NH₃⁹⁺ as an irregular cluster: a lower bound from the local energy, built term by term

An electron moves around these fixed nuclei, with positions (x, y, z) in bohr:
  1: charge 7 at (0, 0, 0)
  2: charge 1 at (0.18, 0.07, 0.25)
  3: charge 1 at (0.29, −0.31, 0.12)
  4: charge 1 at (0.49, 0.07, 0.03)
E is the ground-state energy. In atomic units, without the constant repulsion between the nuclei, H = −∇²/2 + V, where V is the sum over the nuclei of −(charge)/(distance from the nucleus). Write Δ for ∇².
A variational calculation with many Gaussians gives E ≈ −31.972 (computed). The task is to prove a lower bound without a basis set.

Terms that are alike share a coefficient, and are written as sums:
  Σ is over all the nuclei
  Σ_A is over nucleus 1
  Σ_B is over nucleus 2
  Σ_C is over nucleus 3
  Σ_D is over nucleus 4
  Σ_K is over the pair (1, 2), 0.32 apart
  Σ_N is over the pair (1, 3), 0.44 apart
  Σ_O is over the pair (3, 4), 0.44 apart
  Σ_P is over the pair (1, 4), 0.50 apart
Inside a sum, a is the electron's distance from the first nucleus and b from the second. So |∇a| = 1 and Δa = 2/a, and c = ∇a·∇b is the cosine of the angle between the directions to the two nuclei. Also r² = x² + y² + z².

The local energy of φ = exp(−S) is
  W = Hφ/φ = V + ΔS/2 − |∇S|²/2.
For any state ψ, integration by parts gives ⟨ψ|H − W|ψ⟩ = ∫|∇ψ − ψ∇φ/φ|²/2 ≥ 0, so E ≥ inf W (Barta's inequality). Here S must be finite inside the region. It may have cusps, but no kink across a surface, which would add a delta function to W. W is concave in the coefficients of S, so optimizing them is a convex problem with one constraint for each configuration, and only a few constraints are active. Adding a multiple of f to S changes W at the rate Δf/2 − ∇S·∇f. It can raise the best bound by at most its coefficient times the sum of these rates, weighted by the active constraints' Lagrange multipliers. Limits are for ε → 0⁺. Where W diverges, the constraint is that its leading coefficient is not negative, and the rates are those of that coefficient. The rates use the printed coefficients. Multipliers and optimized values are only computed. The multipliers add up to 1, apart from those where W diverges, and negligible ones are left out. “Proved” means that W ≥ the bound was verified for all configurations by interval arithmetic on boxes, with 1/r as a coordinate far away, and with each pole bounded through its coefficient. Proved bounds are rounded down, and the gaps and their percentages come from the bounds and E as printed.

Start with S = α Σ_A(a) + β Σ_B(a) + γ Σ_C(a) + δ Σ_D(a), a product of orbitals on all the nuclei. W's poles at the nuclei must not be negative, so α ≥ 7, β ≥ 1, γ ≥ 1 and δ ≥ 1. But far away all the ∇a are parallel, so |∇S|² tends to at least 100, and the best bound is only −50. S needs each cusp only near its own nucleus.

Each new term comes from a scan of simple ones, with additive constants sized from the variational calculation. Every candidate in turn is added, with all the coefficients roughly optimized, and one is picked by how close its bound comes to the computed E, with a penalty for a long formula. The other candidates shown are sampled afterwards, favouring those that gain, but leaving out any that beat it or nearly tie. Pairs of the candidates shown are tried too, though some may be skipped. A pair is kept only if it looks clearly better than those tried that include the term picked and have no tiny coefficient. The search also tries dropping a term that it added earlier. These tries are reported only when they are adopted.

Round 1. About 430 candidates are tried for a term ηf, including these:
  f = Σ_O(ln(0.1 + (a − b)²)), Δf = Σ_O(4(a − b)/(a(0.1 + (a − b)²)) − 4(a − b)/(b(0.1 + (a − b)²)) + 4(1 − c)/(0.1 + (a − b)²) + 8(a − b)²(c − 1)/(0.1 + (a − b)²)²).
  f = ln(5 Σ_A(exp(−6a)) + Σ_B(exp(−6a)) + Σ_C(exp(−6a)) + Σ_D(exp(−6a))).
  f = Σ_K(1/(0.1 + ab)), Δf = Σ_K(−2a/(b(0.1 + ab)²) − 2b/(a(0.1 + ab)²) − 2c/(0.1 + ab)² + 2a²/(0.1 + ab)³ + 2b²/(0.1 + ab)³ + 4abc/(0.1 + ab)³).
  f = xy/(0.1 + r²), Δf = 8r²xy/(0.1 + r²)³ − 14xy/(0.1 + r²)².
  f = Σ_N((a − b)²), Δf = Σ_N(12 − 4a/b − 4b/a − 4c).
With all the coefficients optimized again:
  f | best η | bound
  Σ_O(ln(0.1 + (a − b)²)) | −0.14 | −43.4
  ln(5 Σ_A(exp(−6a)) + Σ_B(exp(−6a)) + Σ_C(exp(−6a)) + Σ_D(exp(−6a))) | −0.38 | −32.6
  Σ_K(1/(0.1 + ab)) | −0.059 | −42.5
  xy/(0.1 + r²) | no gain (meaning under about 1% of what is left to gain)
  Σ_N((a − b)²) | −0.84 | −41.4
Keep ln(5 Σ_A(exp(−6a)) + Σ_B(exp(−6a)) + Σ_C(exp(−6a)) + Σ_D(exp(−6a))), so that S = α Σ_A(a) + β Σ_B(a) + γ Σ_C(a) + δ Σ_D(a) + η ln(5 Σ_A(exp(−6a)) + Σ_B(exp(−6a)) + Σ_C(exp(−6a)) + Σ_D(exp(−6a))).
With η = −0.38, δ = 0.09, γ = 0.11, β = 0.16 and α = 4.9, E ≥ −32.67 is proved, which leaves a gap of 0.70 to the computed E.
At the optimum, the active constraints are:
  (1) (−0.075, 0.015, −0.04), 0.086 from nucleus 1: multiplier 0.36
  (2) (0.04, −0.12, 0.19), 0.23 from nucleus 1: multiplier 0.28
  (3) (0.15, 0.15, 0), 0.21 from nucleus 1: multiplier 0.19
  (4) (0.32, −0.06, 0.25), 0.19 from nucleus 2: multiplier 0.09
  (5) (0.21, −0.04, 0.03), 0.22 from nucleus 1: multiplier 0.08

Round 2. About 420 candidates are tried for a term ζf, including these:
  f = ln(Σ(1/(0.3 + a)⁴)), for which, with m for the sum, ∇m = Σ((−4/(0.3 + a)⁵)∇a), Δm = Σ(20/(0.3 + a)⁶ − 8/(a(0.3 + a)⁵)) and Δf = Δm/m − |∇m|²/m².
  f = Σ_A(√(0.01 + a²)), Δf = Σ_A(3/√(0.01 + a²) − a²/((0.01 + a²)√(0.01 + a²))).
  f = Σ_K(ln(a + b)), Δf = Σ_K(2/(a(a + b)) + 2/(b(a + b)) − 2(1 + c)/(a + b)²).
  f = Σ_K(1/(a + b)), Δf = Σ_K(−2/(a(a + b)²) − 2/(b(a + b)²) + 4(1 + c)/(a + b)³).
  f = Σ_K(a/(a + b)), Δf = Σ_K(2/(a(a + b)) − 2(2 + c)/(a + b)² − 2a/(b(a + b)²) + 4a(1 + c)/(a + b)³).
  f = ln(Σ(1/(0.1 + a)⁴)), for which, with m for the sum, ∇m = Σ((−4/(0.1 + a)⁵)∇a), Δm = Σ(20/(0.1 + a)⁶ − 8/(a(0.1 + a)⁵)) and Δf = Δm/m − |∇m|²/m².
With all the coefficients optimized again:
  f | rates at (1), (2), (3), (4), (5) | weighted sum | best ζ | bound
  ln(Σ(1/(0.3 + a)⁴)) | −18, 16, 18, 19, 9.1 | 3.9 | 0.0085 | −32.61
  Σ_A(√(0.01 + a²)) | 4.8, −1.7, −1.4, −3.9, −1.0 | 0.56 | 0.077 | −32.60
  Σ_K(ln(a + b)) | −8.3, −3.7, −4.3, −10, −1.5 | −5.9 | −0.033 | −32.47
  Σ_K(1/(a + b)) | 35, 18, 20, 24, 14 | 25 | 0.0065 | −32.50
  Σ_K(a/(a + b)) | 3.3, −5.5, −5.0, −1.4, −5.3 | −1.9 | −0.031 | −32.60
  ln(Σ(1/(0.1 + a)⁴)) | −24, 49, 54, 53, 47 | 24 | 0.0027 | −32.59
Keep Σ_K(ln(a + b)), so that S = α Σ_A(a) + β Σ_B(a) + γ Σ_C(a) + δ Σ_D(a) + η ln(5 Σ_A(exp(−6a)) + Σ_B(exp(−6a)) + Σ_C(exp(−6a)) + Σ_D(exp(−6a))) + ζ Σ_K(ln(a + b)).
With ζ = −0.03, η = −0.38, δ = 0.09, γ = 0.11, β = 0.223 and α = 4.95, E ≥ −32.5 is proved, which leaves a gap of 0.53.
At the optimum, the active constraints are:
  (1) (0.18, −0.11, −0.15), 0.26 from nucleus 1: multiplier 0.327
  (2) (−0.08, 0.01, −0.03), 0.086 from nucleus 1: multiplier 0.33
  (3) (0.07, 0.03, 0.12), 0.14 from nucleus 1: multiplier 0.21
  (4) (0.35, −0.07, 0.28), 0.22 from nucleus 2: multiplier 0.13
  (5) (0.03, −0.13, 0.18), 0.22 from nucleus 1: multiplier 0.003

Round 3. About 420 candidates are tried for a term κf, including these:
  f = Σ_P(1/(a + b)), Δf = Σ_P(−2/(a(a + b)²) − 2/(b(a + b)²) + 4(1 + c)/(a + b)³).
  f = Σ_N((a − b)⁴), Δf = Σ_N(8(a − b)³/a − 8(a − b)³/b + 24(1 − c)(a − b)²).
  f = ln(Σ_A(exp(−15a)) + 0.5 Σ_B(exp(−15a)) + Σ_C(exp(−15a)) + Σ_D(exp(−15a))).
  f = Σ_O(1/(0.1 + ab)), Δf = Σ_O(−2a/(b(0.1 + ab)²) − 2b/(a(0.1 + ab)²) − 2c/(0.1 + ab)² + 2a²/(0.1 + ab)³ + 2b²/(0.1 + ab)³ + 4abc/(0.1 + ab)³).
  f = x/√(0.01 + r²), Δf = 3r²x/((0.01 + r²)²√(0.01 + r²)) − 5x/((0.01 + r²)√(0.01 + r²)).
With all the coefficients optimized again:
  f | rates at (1), (2), (3), (4), (5) | weighted sum | best κ | bound
  Σ_P(1/(a + b)) | 7.5, 16, −7.6, 10, 12 | 7.5 | 0.0081 | −32.42
  Σ_N((a − b)⁴) | 0.13, −2.3, 1.0, 0.10, 0.17 | −0.49 | −0.071 | −32.46
  ln(Σ_A(exp(−15a)) + 0.5 Σ_B(exp(−15a)) + Σ_C(exp(−15a)) + Σ_D(exp(−15a))) | 72, −61, 31, 76, 64 | 20 | 0.011 | −32.33
  Σ_O(1/(0.1 + ab)) | −11, 45, −19, 6.1, −7.8 | 8.0 | 0.0050 | −32.44
  x/√(0.01 + r²) | −11, 95, −24, −3.9, −0.55 | 22 | 0.0069 | −32.39
Keep ln(Σ_A(exp(−15a)) + 0.5 Σ_B(exp(−15a)) + Σ_C(exp(−15a)) + Σ_D(exp(−15a))), so that S = α Σ_A(a) + β Σ_B(a) + γ Σ_C(a) + δ Σ_D(a) + η ln(5 Σ_A(exp(−6a)) + Σ_B(exp(−6a)) + Σ_C(exp(−6a)) + Σ_D(exp(−6a))) + ζ Σ_K(ln(a + b)) + κ ln(Σ_A(exp(−15a)) + 0.5 Σ_B(exp(−15a)) + Σ_C(exp(−15a)) + Σ_D(exp(−15a))).
With κ = 0.01, ζ = −0.04, η = −0.4, δ = 0.09, γ = 0.09, β = 0.24 and α = 5, E ≥ −32.34 is proved, which leaves a gap of 0.37.
At the optimum, the active constraints are:
  (1) (0.11, −0.09, −0.18), 0.23 from nucleus 1: multiplier 0.46
  (2) (−0.08, 0.01, −0.03), 0.086 from nucleus 1: multiplier 0.31
  (3) (0.144, 0.01, 0.153), 0.12 from nucleus 2: multiplier 0.18
  (4) (0.04, 0.03, 0.1), 0.11 from nucleus 1: multiplier 0.05

Round 4. About 420 candidates are tried for a term νf, including these:
  f = Σ_N(ln(a + b)), Δf = Σ_N(2/(a(a + b)) + 2/(b(a + b)) − 2(1 + c)/(a + b)²).
  f = Σ_O(ln(0.1 + ab)), Δf = Σ_O(2a/(b(0.1 + ab)) + 2b/(a(0.1 + ab)) + 2c/(0.1 + ab) − a²/(0.1 + ab)² − b²/(0.1 + ab)² − 2abc/(0.1 + ab)²).
  f = Σ_O((a − b)⁴), Δf = Σ_O(8(a − b)³/a − 8(a − b)³/b + 24(1 − c)(a − b)²).
  f = Σ_O((a − b)³), Δf = Σ_O(−6a²/b + 30a + 6b²/a − 30b − 12ac + 12bc).
  f = Σ_K(a/(0.5 + b)), Δf = Σ_K(2/(a(0.5 + b)) − 2a/(b(0.5 + b)²) − 2c/(0.5 + b)² + 2a/(0.5 + b)³).
With all the coefficients optimized again:
  f | rates at (1), (2), (3), (4) | weighted sum | best ν | bound
  Σ_N(ln(a + b)) | −5.7, −5.4, 2.4, 5.6 | −3.6 | −0.031 | −32.24
  Σ_O(ln(0.1 + ab)) | 1.2, −15, 12, 6.8 | −1.6 | −0.050 | −32.28
  Σ_O((a − b)⁴) | 0.015, 0.015, 0.0031, 0.0073 | 0.012 | no gain
  Σ_O((a − b)³) | −0.15, −0.11, −0.084, −0.11 | −0.12 | −0.078 | −32.32
  Σ_K(a/(0.5 + b)) | −2.5, 4.2, −5.9, 3.3 | −0.75 | −0.040 | −32.30
Keep Σ_N(ln(a + b)), so that S = α Σ_A(a) + β Σ_B(a) + γ Σ_C(a) + δ Σ_D(a) + η ln(5 Σ_A(exp(−6a)) + Σ_B(exp(−6a)) + Σ_C(exp(−6a)) + Σ_D(exp(−6a))) + ζ Σ_K(ln(a + b)) + κ ln(Σ_A(exp(−15a)) + 0.5 Σ_B(exp(−15a)) + Σ_C(exp(−15a)) + Σ_D(exp(−15a))) + ν Σ_N(ln(a + b)).
With ν = −0.03, κ = 0.011, ζ = −0.032, η = −0.417, δ = 0.09, γ = 0.148, β = 0.211 and α = 4.961, E ≥ −32.25 is proved, which leaves a gap of 0.28.

So far, S = 4.961 Σ_A(a) + 0.211 Σ_B(a) + 0.148 Σ_C(a) + 0.09 Σ_D(a) − 0.417 ln(5 Σ_A(exp(−6a)) + Σ_B(exp(−6a)) + Σ_C(exp(−6a)) + Σ_D(exp(−6a))) − 0.032 Σ_K(ln(a + b)) + 0.011 ln(Σ_A(exp(−15a)) + 0.5 Σ_B(exp(−15a)) + Σ_C(exp(−15a)) + Σ_D(exp(−15a))) − 0.03 Σ_N(ln(a + b))
gives E ≥ −32.25. The gap is 0.87% of the binding energy, −E.

The search went further. Those steps are left out, as each gained little or was not proved, but they did lead to a better bound. The best one proved is E ≥ −32.22, which leaves a gap of 0.25, and comes from
  S = 5.117 Σ_A(a) + 0.204 Σ_B(a) + 0.136 Σ_C(a) + 0.075 Σ_D(a) − 0.406 ln(5 Σ_A(exp(−6a)) + Σ_B(exp(−6a)) + Σ_C(exp(−6a)) + Σ_D(exp(−6a))) − 0.026 Σ_K(ln(a + b)) + 0.011 ln(Σ_A(exp(−15a)) + 0.5 Σ_B(exp(−15a)) + Σ_C(exp(−15a)) + Σ_D(exp(−15a))) − 0.022 Σ_N(ln(a + b)) − 0.13 Σ_P(a/(0.5 + b)).